Local-energy lower bounds in the S sector of (K⁻, π⁻, ⁴He)

Particle 1 is a kaon of mass 3.537, 2 is a pion of mass 1, and 3 is a ⁴He nucleus of mass 26.71, idealized as nonrelativistic point charges in continuous space. With ħ, e and the pion's mass set to 1,
H = p₁²/7.074 + p₂²/2 + p₃²/53.42 − 2/r₁ − 2/r₂ + 1/r₁₂,
where r₁ and r₂ are measured from particle 3 and p₃ = −p₁ − p₂.
The S sector has L = 0 and even parity. Its continuum starts at E∞ = −6.24678612…, the 1s energy of (K⁻, ⁴He), whose reduced mass is about 3.123. Bound the bottom E₁ of its spectrum from below without knowing any higher level, with gaps relative to the binding energy B = E∞ − E₁.

Bounds and the final range are rounded outwards (lower ends down, upper ends up). Gaps come from the printed numbers.

Barta's inequality. Take φ = exp(−S), which needn't be normalizable. Writing ψ = φf gives ⟨H⟩ = ∫ |φ|² Σᵢ|∇ᵢf|²/(2mᵢ) + ⟨Hφ/φ⟩, so E₁ is at least the infimum of the local energy Hφ/φ = V + Σᵢ(ΔᵢS − |∇ᵢS|²)/(2mᵢ). The poles of the potential V cancel if S's slope in each distance is exactly that pair's reduced mass times its attraction, here 3.1233931 × 2, (2671/2771) × 2 and −(3537/4537) × 1. That gives S₀ ≈ 6.24679r₁ + 1.92782r₂ − 0.779590r₁₂ and, with θᵢ the angle at particle i,
Hφ/φ ≈ −8.564 + 1.377 cos θ₁ + 1.503 cos θ₂ − 0.451 cos θ₃.
This is least on a straight line, since a stationary triangle would need all three cosines' coefficients to share a strict sign. With particle 1, 2 or 3 in the middle it is −8.889, −9.141 or −5.233, so E₁ ≥ −9.15. Dropping the repulsion and p₃² gives −9.074, which is better. From above, 126 Hylleraas terms give E₁ ≤ −6.77690, which sets the scale B ≈ 0.5301.

Cubic corrections. Take S = S₀ + P/(ℓ² + r₁² + r₂²) with ℓ = 1, where the cubic P leaves those slopes unchanged wherever two particles meet. Hφ/φ is concave in P, so the best P solves a convex problem. Its terms were dropped one at a time, always the one least missed on a sample of triangles. The table admits them in the reverse order, and gives the best bound so far:
term added | E₁ ≥ | gap/B
r₁₂² | −9.15 | 4.5
r₁³ | −9.14 | 4.5
r₂³ | −8.4 | 3.1
r₂(r₁² − r₁₂²) | −7.624 | 1.6
r₁(r₂² − r₁₂²) | −7.514 | 1.4
r₁₂³ | −7.477 | 1.3
[r₁r₂(r₁ + r₂ − r₁₂) + r₁₂(r₁² + r₂²)/2] | −7.253 | 0.90
r₂² | −7.253 | 0.90
r₁² | −7.232 | 0.86
r₁₂(r₁² − r₂²) | −7.228 | 0.85
With all the terms, ℓ = 0.2 gives −7.368, ℓ = 0.4 gives −7.264 and ℓ = 3 gives −7.512.

Certificates. Clearing denominators turns Hφ/φ − E into a polynomial of degree 11, and its Bernstein coefficients are checked to be nonnegative on boxes of size and shape that cover all triangles, however large. With P's coefficients rounded, which can cost a little,
P = 0.83r₁₂² − 1.6r₁³ − r₂³ proves E₁ ≥ −8.41;
P = 0.51r₁₂² − 0.99r₁³ − 0.56r₂³ − 0.4r₂(r₁² − r₁₂²) proves E₁ ≥ −7.634;
P = 0.529r₁₂² − 1.66r₁³ − 1.01r₂³ − 0.567r₁₂³ − 0.608r₁(r₂² − r₁₂²) − 0.932r₂(r₁² − r₁₂²) + 0.974[r₁r₂(r₁ + r₂ − r₁₂) + r₁₂(r₁² + r₂²)/2] proves E₁ ≥ −7.258. On a few triangles, the local energy of S₀ compares as follows with that for the last P, whose three parts use the unrounded slopes:
r₁, r₂, r₁₂ | Hφ/φ for S₀ | S's three slopes | V | terms linear in S | quadratic term | Hφ/φ
0.3, 0.6, 0.9 | −5.23 | 6.07, 1.72, −0.122 | −8.89 | 8.73 | −6.64 | −6.80
0.6, 0.3, 0.3 | −9.14 | 5.29, 1.91, −0.369 | −6.67 | 7.89 | −6.99 | −5.77
0.6, 0.9, 1.2 | −6.19 | 5.65, 1.51, 0.0281 | −4.72 | 4.06 | −6.29 | −6.95
0.6, 3, 3 | −7.00 | 6.25, 0.871, 0.150 | −3.667 | 3.589 | −6.836 | −6.914
0.9, 1.2, 1.5 | −6.54 | 5.37, 1.47, 0.0821 | −3.22 | 2.60 | −5.92 | −6.54
1.2, 1.5, 0.3 | −8.89 | 5.46, 1.48, −0.463 | 0.33 | 0.61 | −6.38 | −5.44
1.5, 0.6, 1.2 | −8.05 | 4.47, 2.21, −0.0191 | −3.83 | 4.61 | −5.96 | −5.18
1.8, 2.4, 3 | −6.54 | 5.24, 1.51, 0.0232 | −1.61 | 1.17 | −5.61 | −6.05

What holds the cubic bound down at ℓ = 1. The dual optimum (uncertified) is a distribution over the triangles where Hφ/φ is least. Each row merges nearby triangles and shows the heaviest:
weight | r₁, r₂, r₁₂
55% | 0.36, 0.96, 1.17
25% | 0.023, 0.640, 0.617 (flat)
8% | 0.360, ≈ 0, 0.360 (flat)
4% | infinitely large, as 1.00 : 0.74 : 0.26 (flat)
4% | infinitely large, as 1.00 : 0.91 : 0.09 (flat)
3% | infinitely large, as 1.00 : 0.60 : 0.40 (flat)
1% | all others

Higher degrees. Take S = S₀ + P/(ℓ² + r₁² + r₂²)ⁿ, with P of degree 2n + 1 and ℓ from a coarse scan:
n | coefficients | ℓ | E₁ ≥ | gap/B | seconds
1 | 10 | 1 | −7.228 | 0.85 | 2
2 | 40 | 0.4 | −6.8213 | 0.084 | 7
3 | 98 | 0.4 | −6.78515 | 0.016 | 50
So −6.78515 ≤ E₁ ≤ −6.77690. The binding energy lies between 0.53011 and 0.53837.